Onsager's bound for 32 line charges in a round harmonic trap

32 classical line charges (or point vortices) move in a plane: 12 of kind A (charge q = 1, stiffness s = 1) and 20 of kind B (charge q = 3, stiffness s = 2). A pair at distance r has the energy −qq′ ln r, and the trap gives each particle qsρ²/2, where ρ is its distance from the centre. Enclose the lowest energy E₀.

Bounds are rounded outwards (lower ones down, upper ones up). Percentage gaps come from the printed bounds.

Onsager's idea is to smear each charge over a disc of radius a. By Newton's theorem that can only lower the repulsions, and it adds the self-energy q²(1/8 − ½ ln a). The result is a charged fluid, whose energy is convex in its density, so it can't lie below the fluid's equilibrium.

The fluid. A layer that encloses the charge y balances at ρ² = y/s, and adds (y/2)(1 − ln(y/s)) per unit charge, whose integral is y²(3/8 − ¼ ln(y/s)). Stiffer kinds lie inside, with empty gaps between them.
kind | y | ρ | energy
B | 0 to 60 | 0 to 5.477 | −1711.078
A | 60 to 72 | 7.746 to 8.485 | −1263.649
The total is −2974.727.

Smearing also raises a particle's trap energy by (1/4)qsa². The two costs are least at a² = q/s, when the disc has the fluid's density, and then total q²(3/8 − ½ ln a). The table uses the unrounded a.
kind | a | cost each | cost in all
A | 1 | 0.375 | 4.500
B | 1.2247 | 2.4627 | 49.254
Subtracting 53.754 gives E₀ ≥ −3028.49.

The best of 300 numerical descents gives −3028.49 ≤ E₀ ≤ −3024.71. Its particles lie at these ρ:
kind | fluid | crystal | 2a | median distance to the nearest particle of any kind
A | 7.75–8.49 | 12 at 8.09–8.10 | 2.00 | 3.90
B | 0.00–5.48 | 1 at 0.00, 7 at 2.45–2.46, 12 at 4.45–4.55 | 2.45 | 2.13

Overlapping discs account for 3.2% of the gap (uncertified, from unrounded values): 31 BB pairs within 2.45, the closest at 2.10. The rest is the smeared crystal's energy above the fluid's. Relative to Σq² = 192, the gap is 2.0%. Other shapes, each at its best size, do no better:
smearing | lower bound | gap
hollow rings | −3037.8 | 6.8%
Gaussian clouds | −3032.19 | 3.9%
discs of one radius, 1.206 | −3028.75 | 2.1%